Confining the equilibrium size of ¹A₂u in two electrons on four charges 2/3 (square)

Two electrons move in the continuum around fixed point charges: X(1), X(2), X(3) and X(4) go round a square of side R. In atomic units Ĥ = h₁ + h₂ + 1/r₁₂ + C/R, with h = −∇²/2 − (2/3)/r_X(1) − (2/3)/r_X(2) − (2/3)/r_X(3) − (2/3)/r_X(4). Here C/R is the centres' exact repulsion, so C is 4·(4/9)/1 + 2·(4/9)/1.414 ≈ 2.406. The point group is D4h, with X(1) at (0.71, 0, 0)R, X(2) at (0, 0.71, 0)R, X(3) at (−0.71, 0, 0)R and X(4) at (0, −0.71, 0)R. E(R) is the lowest level in ¹A₂u (transforming like z). Where is its minimum, with the shape held fixed?

Bounds are rounded outwards (lower ones down, upper ones up), C is rounded down in the bound for small R, and each chord's constant term comes from its rounded slope. Gaps and the percentage come from the printed numbers, and the gaps are rounded up.

At each size, h is replaced by certified lower bounds on its levels, and 1/r₁₂ by the smaller (Q r₁₂ Q)⁻¹ on a set Q of orbital pairs. That is Bazley's lower bound on E, and it also gives a ρ below the next level. A normalized ψ of K correlated Gaussians gives the upper bound λ, with residual r = (Ĥ − λ)ψ. For a shift c that makes Ĥ + c positive, (Ĥ − E)(Ĥ − ρ)/(Ĥ + c) ≥ 0. This weighted form of Temple's inequality puts E within the gap μ(ρ + c)/(ρ − λ) of λ, for a certified μ ≥ ⟨r|(Ĥ + c)⁻¹|r⟩, rounded up far enough to cover the rounding of λ. An uncertified scan with a small basis locates the well and guides the choice of sizes. At R = 3.35, where ρ = −0.343 and c = 1.772:

K | λ | weighted gap
8 | −0.3927 | 0.00169·1.429/0.0497 ≤ 0.0486
16 | −0.39339 | 0.000268·1.429/0.05039 ≤ 0.00761
32 | −0.39349 | 3.66×10⁻⁵·1.429/0.05049 ≤ 0.00104
64 | −0.393503 | 6.71×10⁻⁶·1.429/0.050503 ≤ 0.000190
128 | −0.3935056 | 1.15×10⁻⁶·1.429/0.0505056 ≤ 0.0000326

The well's lowest upper bound is U = −0.3935056, at R = 3.35. Other sizes, each with its own c, can do with fewer Gaussians where they lie well above that:

R | Bazley | ρ | K | λ | weighted gap | best lower bound L | seconds
1.5 | −0.2054 | −0.075 | 8 | −0.1981 | 0.00209·2.681/0.1231 ≤ 0.0456 | −0.2054 | 16
2.7 | −0.3897 | −0.305 | 32 | −0.384597 | 3.28×10⁻⁵·1.574/0.079597 ≤ 0.000649 | −0.385246 | 23
3.17 | −0.3972 | −0.340 | 128 | −0.3930277 | 9.78×10⁻⁷·1.451/0.0530277 ≤ 0.0000268 | −0.3930545 | 140
3.28 | −0.3974 | −0.342 | 128 | −0.3934485 | 1.55×10⁻⁶·1.435/0.0514485 ≤ 0.0000433 | −0.3934918 | 150
3.35 | −0.3973 | −0.343 | 128 | −0.3935056 | 1.15×10⁻⁶·1.429/0.0505056 ≤ 0.0000326 | −0.3935382 | 150
3.405 | −0.3972 | −0.343 | 128 | −0.3934490 | 1.13×10⁻⁶·1.401/0.0504490 ≤ 0.0000314 | −0.3934804 | 150
3.55 | −0.3964 | −0.344 | 128 | −0.3929306 | 1.18×10⁻⁶·1.389/0.0489306 ≤ 0.0000335 | −0.3929641 | 140
4.1 | −0.3902 | −0.344 | 64 | −0.387673 | 7.37×10⁻⁶·1.34/0.043673 ≤ 0.000227 | −0.387900 | 47
6.3 | −0.3571 | −0.324 | 8 | −0.3551 | 0.00153·1.405/0.0311 ≤ 0.0692 | −0.3571 | 14
13 | −0.3229 | −0.323 | 8 | −0.3137 | no bound | −0.3229 | 13

Scaling lengths by R turns R²Ĥ into a kinetic energy plus R times a fixed potential, so R²E is concave and lies above its chords. Between sizes a and b, R²(E − U) is therefore at least its own chord less |U|(R − a)(b − R). Give each size with L > U the reach w = R√((L − U)/|U|), rounded down. By Cauchy–Schwarz, E stays above U between two sizes whose reaches add up to more than the step between them:

R | L − U | w | w + next w, against the step
1.5 | 0.1881056 | 1.03 | 1.421 > 1.2
2.7 | 0.0082596 | 0.391 | 0.498 > 0.47
3.17 | 0.0004511 | 0.107 | 0.1264 > 0.11
3.28 | 0.0000138 | 0.0194 | —
3.35 | −0.0000326 | no reach | —
3.405 | 0.0000252 | 0.0272 | 0.1582 > 0.145
3.55 | 0.0005415 | 0.131 | 0.62 > 0.55
4.1 | 0.0056056 | 0.489 | 2.399 > 2.2
6.3 | 0.0364056 | 1.91 | 7.41 > 6.7
13 | 0.0706056 | 5.5 | —

For small R, uniting the centres and dropping the electrons' repulsion (1s², charge 8/3) gives E ≥ −64/9 + 2.4063/R, which is at least 0.90 up to R = 0.3. Its reach there is 0.543, and 1.573 > 1.2 joins it to R = 1.5. Over R ≤ 13, then, E is lowest between R = 3.28 and 3.405 (±1.9%), which proves a local minimum. The chords there, rounded down to R²E ≥ 4.3480877 − 2.6162896R and 4.4481746 − 2.6461663R, keep E above −0.393563 and −0.393544, so that minimum is in [−0.393563, −0.3935056]. Reaching R = 13 from there costs at least 0.0706056. The minimum is at least 0.050881 above separated centres with one 1s electron on a charge 2/3 and one 1s electron on another charge 2/3 (−2/9 − 2/9 = −4/9). Bazley's bounds alone first exceed U at R = 2.7 and 4.1, going outwards.